Proving Temple's hypothesis for ¹A₁, ³B₂ and ¹B₂ in two electrons on charges 1, 1/2 and 1 (isosceles triangle with apex angle 90°, R = 3 bohr)

Two electrons move in the continuum around fixed point charges: X(1) and X(3) are each a distance R from X(2), at an angle of 90°, where R = 3. In atomic units Ĥ = h₁ + h₂ + 1/r₁₂, with h = −∇²/2 − 1/r_X(1) − (1/2)/r_X(2) − 1/r_X(3). Energies omit the Coulomb energy among the centres, 2·(1/2)/3 + 1/4.243 ≈ 0.569. The point group is C2v, with X(1) at (0, 2.12, −0.42), X(2) at (0, 0, 1.70) and X(3) at (0, −2.12, −0.42). In each of the sectors ¹A₁ (totally symmetric), ³B₂ (transforming like y) and ¹B₂, the levels are E₀ ≤ E₁ ≤ …, with each multiplet counted once. How much repulsion must a bound on E₁ keep for Temple's inequality to bound E₀?

Bounds are rounded outwards (lower ones and ρ down, upper ones up). Gaps and widths come from the printed numbers, and the gaps are rounded up.

For a normalized ψ of K symmetrized correlated Gaussians, λ = ⟨Ĥ⟩ is an upper bound and r = (Ĥ − λ)ψ is the residual. If λ < ρ ≤ E₁, then (Ĥ − E₀)(Ĥ − ρ) ≥ 0, which gives Temple's E₀ ≥ λ − ‖r‖²/(ρ − λ). Even with half its kinetic energy, h is certified to stay above −1.54. So with T the electrons' kinetic energy and any s > 0, Ĥ + c ≥ (T + s)/2 for c = 3.08 + s/2. Dividing the product by Ĥ + c discounts the residual's short wavelengths, and gives the weighted bound E₀ ≥ λ − μ(ρ + c)/(ρ − λ) for a certified μ ≥ 2⟨r|(T + s)⁻¹|r⟩. Both norms are rounded up far enough to cover the rounding of λ.

The states of h below −0.15 are counted by the eigenvalues above 1 of its Birman–Schwinger kernel. Expanding that in 1518 Sturmians, with a bound on the rest, shows that eigenvalue number 30 is at most 0.977, so there are only 29: 12×a₁ + 7×b₂ + 7×b₁ + 3×a₂. Gaussian orbitals |i⟩ approximate those, and 3×a₁ + 2×b₂ + a₂ + b₁ more allow for correlation. Bounds on their residuals prove h ≥ Σ eᵢ|i⟩⟨i| − 0.15(1 − P), where P projects on all 36. These are the main ones used below, with their radius about the centre of charge, their mean inverse distance from each kind of centre (which shows where they sit) and their e:

orbital | √⟨r²⟩ | ⟨1/r_X(1)⟩ | ⟨1/r_X(2)⟩ | e
1a₁ | 2.34 | 0.58 | 0.43 | −0.9695
1b₂ | 2.68 | 0.67 | 0.33 | −0.8557
2a₁ | 2.98 | 0.37 | 0.64 | −0.5911
3a₁ | 3.7 | 0.36 | 0.28 | −0.4351
4a₁ | 5.1 | 0.25 | 0.23 | −0.3907
2b₂ | 4.6 | 0.27 | 0.28 | −0.3608
3b₂ | 5.9 | 0.25 | 0.19 | −0.3299
4b₂ | 6.8 | 0.19 | 0.18 | −0.2128

Without repulsion a configuration has its bare energy, the sum of its e. A state with an electron outside P is only known to lie above −0.9695 − 0.15 = −1.1195, a ceiling on every bound from these orbitals. Bazley's projection restores part of the repulsion: by Cauchy–Schwarz, 1/r₁₂ is at least the operator that is (Q r₁₂ Q)⁻¹ on a set Q of configurations and 0 elsewhere, so that replacement lowers every level. A bound is set either by an eigenvalue of the matrix inside Q or by something left outside. Q starts from the lowest two configurations. Each later step adds the lowest one outside if that holds the bound down, and otherwise the one that gains most at that step. The first few give a certificate: with their bare energies D on a diagonal and a rounded matrix M ≥ Q r₁₂ Q, completing squares in D + M⁻¹ − x leaves as many negative ones as there are eigenvalues below x. That is done with the exact M⁻¹ and shown rounded, without terms under 0.0005, and rounding M and x can leave it a little below the table's row for the same configurations. The conclusions use each table's last row, and not these short certificates. Each table also shows how far below λ the two bounds on E₀ fall with that ρ, rounded up.

¹A₁ has 15·16/2 (a₁⊗a₁) + 9·10/2 (b₂⊗b₂) + 8·9/2 (b₁⊗b₁) + 4·5/2 (a₂⊗a₂) = 211 configurations. With K = 256 (80 s), λ = −1.60291675, ‖r‖² = 0.00445, s = 0.5, c = 3.33 and μ = 4.83×10⁻⁷.

added to Q | its bare energy | ρ set by | ρ | ρ − λ | Temple gap | weighted gap
nothing |  | (1b₂)² | −1.712 | −0.10908325 | no bound | no bound
(1a₁)² | −0.9695 − 0.9695 = −1.9390 | Q's matrix | −1.606 | −0.00308325 | no bound | no bound
(1b₂)² | −0.8557 − 0.8557 = −1.7114 | 1a₁ 2a₁ | −1.561 | 0.04191675 | 0.107 | 0.00002039
1a₁ 2a₁ | −0.9695 − 0.5911 = −1.5606 | 1a₁ 3a₁ | −1.405 | 0.19791675 | 0.0225 | 0.00000470
1a₁ 3a₁ | −0.9695 − 0.4351 = −1.4046 | 1a₁ 4a₁ | −1.361 | 0.24191675 | 0.0184 | 0.00000394
1a₁ 4a₁ | −0.9695 − 0.3907 = −1.3602 | Q's matrix | −1.346 | 0.25691675 | 0.0174 | 0.00000373
1b₂ 3b₂ | −0.8557 − 0.3299 = −1.1856 | Q's matrix | −1.343 | 0.25991675 | 0.0172 | 0.00000370
all 211 |  | Q's matrix | −1.324 | 0.27891675 | 0.0160 | 0.00000348

In this order it takes two configurations to lift ρ above λ. For the first three, with x = −1.347:

rows of M | rows of M⁻¹, to four decimals | diagonal of D + M⁻¹ − x
3.01  −1.01  0.08 | 0.3702  0.1140  0.0105 | −0.2218
−1.01  3.33  −0.56 | 0.1140  0.3443  0.0562 | −0.0201
0.08  −0.56  3.27 | 0.0105  0.0562  0.3152 | 0.1016

The quadratic form is about −0.222(v₁ − 0.514v₂ − 0.047v₃)² + 0.102(v₃ + 0.603v₂)² + 0.0015v₂². Outside Q nothing is below 1a₁ 3a₁ at −1.4046, so E₁ ≥ −1.4046.

³B₂ has 15·9 (a₁⊗b₂) + 8·4 (b₁⊗a₂) = 167 configurations. With K = 256 (86 s), λ = −1.57276782, ‖r‖² = 0.00415, s = 1, c = 3.58 and μ = 2.25×10⁻⁷.

added to Q | its bare energy | ρ set by | ρ | ρ − λ | Temple gap | weighted gap
nothing |  | 1b₂ 2a₁ | −1.447 | 0.12576782 | 0.0330 | 0.00000382
1a₁ 1b₂ | −0.9695 − 0.8557 = −1.8252 | 1b₂ 2a₁ | −1.447 | 0.12576782 | 0.0330 | 0.00000382
1b₂ 2a₁ | −0.8557 − 0.5911 = −1.4468 | 1a₁ 2b₂ | −1.331 | 0.24176782 | 0.0172 | 0.00000210
1a₁ 2b₂ | −0.9695 − 0.3608 = −1.3303 | 1a₁ 3b₂ | −1.300 | 0.27276782 | 0.0153 | 0.00000189
1a₁ 3b₂ | −0.9695 − 0.3299 = −1.2994 | 1b₂ 3a₁ | −1.291 | 0.28176782 | 0.0148 | 0.00000183
1b₂ 3a₁ | −0.8557 − 0.4351 = −1.2908 | 1b₂ 4a₁ | −1.247 | 0.32576782 | 0.0128 | 0.00000162
1b₂ 4a₁ | −0.8557 − 0.3907 = −1.2464 | Q's matrix | −1.196 | 0.37676782 | 0.0111 | 0.00000143
all 167 |  | Q's matrix | −1.187 | 0.38576782 | 0.0108 | 0.00000140

Dropping the repulsion already gives ρ > λ. For the first three, with x = −1.197:

rows of M | rows of M⁻¹, to four decimals | diagonal of D + M⁻¹ − x
4.22  −0.36  −0.17 | 0.2393  0.0223  0.0097 | −0.3889
−0.36  3.99  −0.31 | 0.0223  0.2540  0.0169 | 0.0042
−0.17  −0.31  4.89 | 0.0097  0.0169  0.2059 | 0.0726

The quadratic form is about −0.389(v₁ − 0.057v₂ − 0.025v₃)² + 0.0729(v₃ + 0.239v₂)² + 0.0013v₂². Outside Q nothing is below 1a₁ 3b₂ at −1.2994, so E₁ ≥ −1.2994.

¹B₂ has 15·9 (a₁⊗b₂) + 8·4 (b₁⊗a₂) = 167 configurations. With K = 256 (74 s), λ = −1.3324727, ‖r‖² = 0.00403, s = 1, c = 3.58 and μ = 1.39×10⁻⁶.

added to Q | its bare energy | ρ set by | ρ | ρ − λ | Temple gap | weighted gap
nothing |  | 1b₂ 2a₁ | −1.447 | −0.1145273 | no bound | no bound
1a₁ 1b₂ | −0.9695 − 0.8557 = −1.8252 | Q's matrix | −1.367 | −0.0345273 | no bound | no bound
1b₂ 2a₁ | −0.8557 − 0.5911 = −1.4468 | 1a₁ 2b₂ | −1.331 | 0.0014727 | 2.74 | 0.0021228
1a₁ 2b₂ | −0.9695 − 0.3608 = −1.3303 | 1a₁ 3b₂ | −1.300 | 0.0324727 | 0.125 | 0.0000976
1a₁ 3b₂ | −0.9695 − 0.3299 = −1.2994 | 1b₂ 3a₁ | −1.291 | 0.0414727 | 0.0972 | 0.0000768
1b₂ 3a₁ | −0.8557 − 0.4351 = −1.2908 | 1b₂ 4a₁ | −1.247 | 0.0854727 | 0.0472 | 0.0000380
1b₂ 4a₁ | −0.8557 − 0.3907 = −1.2464 | 1a₁ 4b₂ | −1.183 | 0.1494727 | 0.0270 | 0.0000223
all 167 |  | Q's matrix | −1.175 | 0.1574727 | 0.0256 | 0.0000213

In this order it takes two configurations to lift ρ above λ. For the first three, with x = −1.177:

rows of M | rows of M⁻¹, to four decimals | diagonal of D + M⁻¹ − x
2.19  −0.43  −0.14 | 0.4697  0.0594  0.0218 | −0.1785
−0.43  3.64  −0.66 | 0.0594  0.2893  0.0414 | 0.0195
−0.14  −0.66  4.81 | 0.0218  0.0414  0.2142 | 0.0609

The quadratic form is about −0.179(v₁ − 0.333v₂ − 0.122v₃)² + 0.0636(v₃ + 0.766v₂)² + 0.0020v₂². Outside Q nothing is below 1a₁ 3b₂ at −1.2994, so E₁ ≥ −1.2994.

Below, E₀ is enclosed by λ and the smallest gap. Separate Ritz calculations bound E₁ from above. The width of E₀'s enclosure is given relative to the ionization energy (the ion's ground energy, from a separate trial function, less this level's upper bound: −0.969 + 1.602 = 0.633 for ¹A₁, −0.969 + 1.572 = 0.603 for ³B₂, −0.969 + 1.332 = 0.363 for ¹B₂).

sector | leading configurations of E₀ → E₁ (uncertified) | E₀ | width | E₁ | E₁ − E₀
¹A₁ | (1a₁)² (76%) → (1b₂)² (45%) | [−1.60292023, −1.60291675] | 0.00055% | [−1.324, −1.311] | [0.278, 0.292]
³B₂ | 1a₁ 1b₂ (98%) → 1b₂ 2a₁ (86%) | [−1.57276922, −1.57276782] | 0.00023% | [−1.187, −1.179] | [0.385, 0.394]
¹B₂ | 1a₁ 1b₂ (77%) → 1b₂ 2a₁ (41%) | [−1.3324940, −1.3324727] | 0.0059% | [−1.175, −1.167] | [0.157, 0.166]

The second Ritz value of ψ's Gaussians, −1.156 in ¹B₂, is above E₁ and would be a false ρ. The lowest triplet is ³B₂, as the same methods give ³A₁ ≥ −1.2895, ³B₁ ≥ −1.2111 and ³A₂ ≥ −1.1262.